Magnetization steps of spins 1/2 on a trivalent cage of 4 quadrilaterals, 4 pentagons and 2 hexagons

All 16 sites have spin s = 1/2. H = Σ J Sᵢ·Sⱼ over 24 bonds:
J = 1 on the path 1–2–…–16, 1–6, 1–8, 2–16, 3–14, 4–13, 5–11, 7–10, 9–16, 12–15
Bound the lowest energy E(S) of each total spin. With M the total Sᶻ, which M are provably the ground state's in H − hM?

Bounds on E(S) are rounded outwards (lower ones down, upper ones up), and the largest ε is rounded up. Gaps, steps and percentages come from the printed numbers.

The polarized state has E(8) = 24×0.25 = 6. A magnon Σ uᵢS⁻ᵢ lowers this by ε if εuᵢ = Σⱼ J sⱼ(uᵢ − uⱼ). Here Σⱼ J sⱼ is 1.5 on every site, which leads to ε(ε − 1)²(ε − 2)²(ε² − 2ε + 1/2)(ε² − 3ε + 3/2)(ε² − 4ε + 7/2)²(ε³ − 5ε² + 7ε − 5/2) = 0. The largest ε is the top root of ε³ − 5ε² + 7ε − 5/2, just under 2.8547. Magnons are bosons whose hard cores and SᶻSᶻ repulsion (J > 0) only raise the energy, so E(8 − k) ≥ 6 − 2.8547k, and ε is the saturation field.

For S = 3, split H − (7/4)M into solvable pieces and their symmetry images, whose minima add up to a lower bound. S(A) sums the spins on the sites A, and a ⊗ b → c gives the sizes of two spins and of their sum. M′ is a piece's own M:
  (5/8) S₁·S₂ − (5/8)M′ is least at 1/2 ⊗ 1/2 → 0: (5/8)×(−3/4) − (5/8)×0 = −15/32; likewise S₂·S₃, S₄·S₅, S₅·S₆, S₉·S₁₆, S₁₀·S₁₁, S₁₁·S₁₂ and S₁₅·S₁₆
  (1/4) S₁·S₆ − (1/4)M′ is least at 1/2 ⊗ 1/2 → 0: (1/4)×(−3/4) − (1/4)×0 = −3/16; likewise S₃·S₄, S₉·S₁₀ and S₁₂·S₁₅
  (3/8) S₁·S₈ − (3/8)M′ is least at 1/2 ⊗ 1/2 → 0: (3/8)×(−3/4) − (3/8)×0 = −9/32; likewise S₃·S₁₄, S₄·S₁₃, S₆·S₇, S₇·S₁₀, S₈·S₉, S₁₂·S₁₃ and S₁₄·S₁₅
  (1/2) S₂·S₁₆ − (1/2)M′ is least at 1/2 ⊗ 1/2 → 0: (1/2)×(−3/4) − (1/2)×0 = −3/8; likewise S₅·S₁₁
  (1/8) S₁·S(2,6,8) is least at 1/2 ⊗ 3/2 → 1: (1/8)×(−5/4) = −5/32 [8 images]
  (1/4) S₂·S(1,3,16) is least at 1/2 ⊗ 3/2 → 1: (1/4)×(−5/4) = −5/16; likewise S₅·S(4,6,11), S₁₁·S(5,10,12) and S₁₆·S(2,9,15)
  (1/2) S(1,7)·S(6,8) − (1/2)M′ is least at 1 ⊗ 1 → 0: (1/2)×(−2) − (1/2)×0 = −1; likewise S(3,13)·S(4,14), S(7,9)·S(8,10) and S(12,14)·S(13,15)
Bonds in several pieces get their full J: 5/8 + 1/4 + 1/8 = 1 on 1–2; 1/2 + 1/4 + 2×1/8 = 1 on 1–6; 1/2 + 3/8 + 1/8 = 1 on 1–8; 1/2 + 2×1/4 = 1 on 2–16; 2×1/2 = 1 on 7–8 (and bonds equivalent by symmetry). The pieces' fields total 5/8 + 1/2 + 3/8 + 1/4 = 7/4 on 1, 3, 4, 6, 9, 10, 12, 15; 2×5/8 + 1/2 = 7/4 on 2, 5, 11, 16; 2×1/2 + 2×3/8 = 7/4 on 7, 8, 13, 14. The sum is −8×15/32 − 4×3/16 − 8×9/32 − 2×3/8 − 8×5/32 − 4×5/16 − 4×1 = −14, so at M = S, E(S) ≥ −14 + (7/4)S.

A moment bound minimizes ⟨H⟩ requiring only ⟨O†O⟩ ≥ 0 for spin polynomials O of a given degree (at degree 3, scalars and vectors on connected sites), and that S² acts as S(S+1) in the moments used. From degree 2 it also uses two facts about a sector's lowest state: ⟨[H, Sᵢ·Sⱼ×Sₖ]⟩ = 0, and ⟨[O, [H, O]]⟩ ≥ 0 for O = Σ c Sᵢ·Sⱼ. At S = 3 the sizes are 23 (<0.1 s), 779 (3 s) and 2131 (9 s) moments. Certified bounds on E(S), with the pieces retuned for each S:
S | multiplets | magnons ≥ | pieces ≥ | degree 1 ≥ | degree 2 ≥ | degree 3 ≥ | trial ≤
7 | 15 | 3.145 | 3.000 | −5.890 | 3.139 | 3.145 | 3.146
6 | 104 | 0.290 | 0.000 | −8.334 | 0.256 | 0.362 | 0.402
5 | 440 | −2.565 | −3.000 | −10.427 | −2.325 | −2.157 | −1.983
4 | 1260 | −5.419 | −6.000 | −12.172 | −4.558 | −4.360 | −4.087
3 | 2548 | −8.274 | −8.750 | −13.566 | −6.317 | −6.141 | −5.783
2 | 3640 | −11.129 | −10.000 | −14.612 | −7.595 | −7.447 | −7.159
1 | 3432 | −13.983 | −10.000 | −15.309 | −8.388 | −8.246 | −8.065
0 | 1430 | −16.838 | −10.000 | −15.658 | −8.697 | −8.580 | −8.551

Relative to the spectrum's width, about 6 + 8.551 = 14.551, the worst gaps to the trial energies are 57% for magnons (at S = 0), 20% for pieces (at S = 3), 62% for degree 1 (at S = 7), 3.7% for degree 2 (at S = 3) and 2.5% for degree 3 (at S = 3).

M = S is lowest wherever its trial energy − hS is below the lower bound − hS′ of every other spin S′. That proves these steps below saturation:
  M = 0 between h = 0 and −8.246 + 8.551 = 0.305
  M = 1 between h = −8.065 + 8.58 = 0.515 and −7.447 + 8.065 = 0.618
  M = 6 between h = 0.402 + 2.157 = 2.559 and 3.145 − 0.402 = 2.743
  M = 7 between h = 3.146 − 0.362 = 2.784 and 6 − 3.146 = 2.854
The widest of these, at M = 0, spans 11% of the saturation field. The table leaves M = 2, 3, 4 and 5 undecided.